Exactly solvable pieces for the spin-1/2 Heisenberg model on the J₁–J₂–J₃ triangular lattice, J = (1, 1/3, 1)

Spins 1/2 sit on the infinite J₁–J₂–J₃ triangular lattice. Its 2D cell has one site (A), and A(1,0) is A shifted by (1,0) cells. Each cell's nine bonds form three symmetry classes:
class 1, J₁ = 1: A–A(1,0), A–A(0,1), A–A(1,−1) (first neighbours, making a connected net)
class 2, J₂ = 1/3: A–A(1,1), A–A(2,−1), A–A(1,−2) (second neighbours, making separate nets)
class 3, J₃ = 1: A–A(2,0), A–A(0,2), A–A(2,−2) (third neighbours, making separate nets)
H = Σ J Sᵢ·Sⱼ counts each bond once, with ħ = 1. Bound the ground-state energy per site, e.

Decimal bounds are rounded outwards (lower ones down, upper ones up). Gaps and percentages come from the printed numbers.

Let cₖ be the mean of ⟨S·S⟩ over class k. The classes have 3, 3 and 3 bonds per site, so e = 3c₁ + c₂ + 3c₃. An operator inequality on a small piece, averaged over its symmetry copies, constrains c₁, c₂ and c₃ in any state. Minimizing e under such constraints gives a lower bound. A piece's sites are numbered as listed, and a sum of spins shares its letter with its quantum number.

Single bonds allow −3/4 ≤ c₁, c₂, c₃ ≤ 1/4, so e ≥ −21/4, with the optimum c = (−3/4, −3/4, −3/4).

Stars.
(a) On the twelve-arm star {A, A(1,0), A(−1,0), A(0,1), A(0,−1), A(2,0), A(−2,0), A(1,−1), A(−1,1), A(0,2), A(0,−2), A(2,−2), A(−2,2)}, K = S₂+…+S₁₃ and T = S₁+K give S₁·K = (1/2)T(T+1) − (1/2)K(K+1) − 3/8, with minimum −7/2 at (K, T) = (6, 11/2) (next −3 at (5, 9/2), then −5/2 at (4, 7/2)). Its six class-1 and six class-3 bonds give 6c₁ + 6c₃ ≥ −7/2, which the last optimum's −9 violates.
(b) On the 18-arm star {A, A(1,0), A(−1,0), A(0,1), A(0,−1), A(2,0), A(−2,0), A(1,1), A(1,−1), A(−1,1), A(−1,−1), A(0,2), A(0,−2), A(2,−1), A(−2,1), A(1,−2), A(−1,2), A(2,−2), A(−2,2)}, K = S₂+…+S₁₉ and T = S₁+K give S₁·K = (1/2)T(T+1) − (1/2)K(K+1) − 3/8, with minimum −5 at (K, T) = (9, 17/2) (next −9/2 at (8, 15/2), then −4 at (7, 13/2)). Its six class-1, six class-2 and six class-3 bonds give 6c₁ + 6c₂ + 6c₃ ≥ −5, which the last optimum's −27/2 violates.
By (a) and (b), e = (1/3)(6c₁ + 6c₃) + (1/6)(6c₁ + 6c₂ + 6c₃) ≥ −7/6 − 5/6 = −2, now at c = (−1/4, −1/4, −1/3).

Simplices.
(c) On the triangle {A, A(2,0), A(0,2)}, T = S₁+S₂+S₃ gives S₁·S₂ + S₁·S₃ + S₂·S₃ = (1/2)T(T+1) − 9/8, with minimum −3/4 at T = 1/2 (next 3/4 at 3/2). Its three bonds of class 3 give 3c₃ ≥ −3/4, which the last optimum's −1 violates.
(d) The triangle {A, A(1,0), A(0,1)} has the levels of (c). Its three bonds of class 1 give 3c₁ ≥ −3/4, which the last optimum's −3/4 just meets.
(e) On the 5-site simplex {A, A(1,0), A(−1,0), A(0,−1), A(1,−2)}, T = S₁+…+S₅ gives (the sum of all pairs' products among S₁, S₂, S₃, S₄, S₅) = (1/2)T(T+1) − 15/8, with minimum −3/2 at T = 1/2 (next 0 at 3/2, then 5/2 at 5/2). Its bonds 1–2, 1–3, 1–4, 3–4, 4–5 (class 1), 1–5, 2–4 (class 2) and 2–3, 2–5, 3–5 (class 3) give 5c₁ + 2c₂ + 3c₃ ≥ −3/2, which the last optimum's −11/4 violates.
By (c), (d) and (e), e = (1/2)(3c₃) + (1/6)(3c₁) + (1/2)(5c₁ + 2c₂ + 3c₃) ≥ −3/8 − 1/8 − 3/4 = −5/4, now at c = (−1/4, 1/4, −1/4).

Complete multipartite pieces gain nothing, as c = (−1/4, 1/4, −1/4) still satisfies all 110 inequalities kept for these pieces, which aren't listed here.

Pieces with weighted inner bonds.
(f) On the three-triangle windmill {A, A(2,0), A(0,2), A(−2,0), A(−2,2), A(0,−2), A(2,−2)}, K = S₂+S₃, L = S₄+S₅, M = S₆+S₇, N = K+L+M and T = S₁+N give 2S₁·N + S₆·S₇ + S₄·S₅ + S₂·S₃ = T(T+1) − N(N+1) + (1/2)M(M+1) + (1/2)L(L+1) + (1/2)K(K+1) − 3, with minimum −13/4 at (K, L, M, N, T) = (0, 0, 1, 1, 1/2), (0, 1, 1, 2, 3/2) and (1, 1, 1, 3, 5/2) (next −9/4), up to swapping like groups of sites. Its nine bonds of class 3, counted with their weights, give 15c₃ ≥ −13/4, which the last optimum's −15/4 violates.
(g) On the 7-site simplex {A, A(1,0), A(−1,0), A(0,1), A(0,−1), A(1,−1), A(−1,1)}, K = S₂+…+S₇ and T = S₁+K give 4S₁·K + (the sum of all pairs' products among S₂, S₃, S₄, S₅, S₆, S₇) = 2T(T+1) − (3/2)K(K+1) − 15/4, with minimum −21/4 at (K, T) = (1, 1/2) and (2, 3/2) (next −17/4 at (3, 5/2), then −9/4 at (0, 1/2)). Its twelve class-1, six class-2 and three class-3 bonds, counted with their weights, give 30c₁ + 6c₂ + 3c₃ ≥ −21/4, which the last optimum's −27/4 violates.
(h) On the 9-site piece {A, A(1,0), A(−1,0), A(0,1), A(−1,1), A(−1,2), A(0,−1), A(1,−1), A(1,−2)}, K = S₁+S₂+S₃, L = S₄+S₅+S₆, M = S₇+S₈+S₉, N = L+M and T = K+N give 3K·N + S₇·S₈ + S₇·S₉ + S₈·S₉ + S₄·S₅ + S₄·S₆ + S₅·S₆ + 8(S₁·S₂ + S₁·S₃ + S₂·S₃) = (3/2)T(T+1) − (3/2)N(N+1) + (1/2)M(M+1) + (1/2)L(L+1) + (5/2)K(K+1) − 45/4, with minimum −21/2 at (K, L, M, N, T) = (1/2, 1/2, 1/2, 1, 1/2), (1/2, 1/2, 3/2, 2, 3/2), (1/2, 3/2, 3/2, 3, 5/2) and (3/2, 3/2, 3/2, 3, 3/2) (next −9 at (1/2, 1/2, 3/2, 1, 1/2) and (1/2, 3/2, 3/2, 2, 3/2)), up to swapping like groups of sites. Its 16 class-1, six class-2 and five class-3 bonds, counted with their weights, give 46c₁ + 18c₂ + 20c₃ ≥ −21/2, which the last optimum's −12 violates.
By (f), (g) and (h), e = (2/15)(15c₃) + (1/33)(30c₁ + 6c₂ + 3c₃) + (1/22)(46c₁ + 18c₂ + 20c₃) ≥ −13/30 − 7/44 − 21/44 = −353/330, now at c = (−229/1320, 133/1320, −13/60).

Trial states give upper bounds.
Point the spins in a plane, and turn them by 120° and 240° per cell along the two axes. Then c₁ = (1/4)cos 120°, c₂ = (1/4)cos 0° and c₃ = (1/4)cos 120°, so e ≤ −1/2 = −0.5.
Or isolate the 6-site simplex {A, A(1,1), A(2,−1), A(0,1), A(2,0), A(1,−1)} and the bond {A(0,2), A(2,2)}, repeated by (3,−2) and (1,2). Rotation-averaged ground states make all other bonds vanish. On {A, A(1,1), A(2,−1), A(0,1), A(2,0), A(1,−1)}, K = S₁+S₂+S₃, L = S₄+S₅+S₆ and T = K+L give K·L + (1/3)(S₄·S₅ + S₄·S₆ + S₅·S₆) + (1/3)(S₁·S₂ + S₁·S₃ + S₂·S₃) = (1/2)T(T+1) − (1/3)L(L+1) − (1/3)K(K+1) − 3/4, with minimum −13/4 at (K, L, T) = (3/2, 3/2, 0). So e ≤ (−13/4 − 3/4)/8 = −1/2 = −0.5.

Each row keeps the pieces above it, except in the last column. Gaps run from the exact fractions above to the −1/2 of the coplanar state, relative to its magnitude.
pieces added | inequalities kept for these pieces (the strongest for each left side) | e ≥ | gap | e ≥ from these and single bonds
single bonds | 6 | −5.2500 | 950% | −5.2500
stars | 7 | −2.0000 | 300% | −2.0000
simplices | 19 | −1.2500 | 150% | −1.2500
complete multipartite pieces | 110 | −1.2500 | 150% | −1.4079
pieces with weighted inner bonds | 4062 | −1.0697 | 114% | −1.0697
The last column also rests on:
  2c₁ + 2c₂ + 5c₃ ≥ −7/4, from equal weights on the triangular bipyramid {A, A(1,0), A(−1,0), A(1,−2), A(−1,2)}
  5c₁ + c₂ + 3c₃ ≥ −7/4, from equal weights on the triangular bipyramid {A, A(0,1), A(2,0), A(1,0), A(0,2)}
  for complete multipartite pieces, e = (2/19)(−c₂) + (6/19)(2c₁ + 2c₂ + 5c₃) + (9/19)(5c₁ + c₂ + 3c₃) ≥ −1/38 − 21/38 − 63/76 = −107/76
Of the inequalities kept in all rows together, 4188 aren't printed above, as no bound in the table needs them.

So −1.0697 ≤ e ≤ −0.5000. The coplanar state, with c = (−1/8, 1/4, −1/8), leaves slack 11/8 in (f), 21/8 in (g) and 27/4 in (h). Multiplied by 2/15, 1/33 and 1/22, that is 32%, 14% and 54% of the gap of 94/165. With e ≤ −1/2, single bonds and the lettered inequalities force c₁ ≥ −0.223; −0.217 ≤ c₃ ≤ 0.069.

Varying J₃ alone also uses:
  12c₁ + 6c₂ + 3c₃ ≥ −9/4, from equal weights on the 7-site simplex {A, A(1,0), A(−1,0), A(0,1), A(0,−1), A(1,−1), A(−1,1)}
  109c₁ + 50c₂ + 34c₃ ≥ −87/4, from weights 10 (4–5, 4–6, 4–7, 4–8, 5–6, 5–7, 5–8, 6–7, 6–8, 7–8), 6 (1–4, 1–5, 1–6, 1–7, 1–8, 2–4, 2–5, 2–6, 2–7, 2–8, 3–4, 3–5, 3–6, 3–7, 3–8) and 3 (2–3) on the 8-site piece {A(−1,3), A, A(1,0), A(0,1), A(1,1), A(−1,1), A(0,2), A(−1,2)}
The bound is then a broken line:
J₃ | optimal c | e ≥
0 to 1/6 | (−1/6, −1/6, 1/4) | −2/3 + (3/4)J₃
1/6 to 59/282 | (−1/6, 1/24, −1/6) | −11/24 − (1/2)J₃
59/282 to 1/3 | (−779/4620, 1/15, −911/4620) | −2029/4620 − (911/1540)J₃
1/3 to 2 | (−229/1320, 133/1320, −13/60) | −277/660 − (13/20)J₃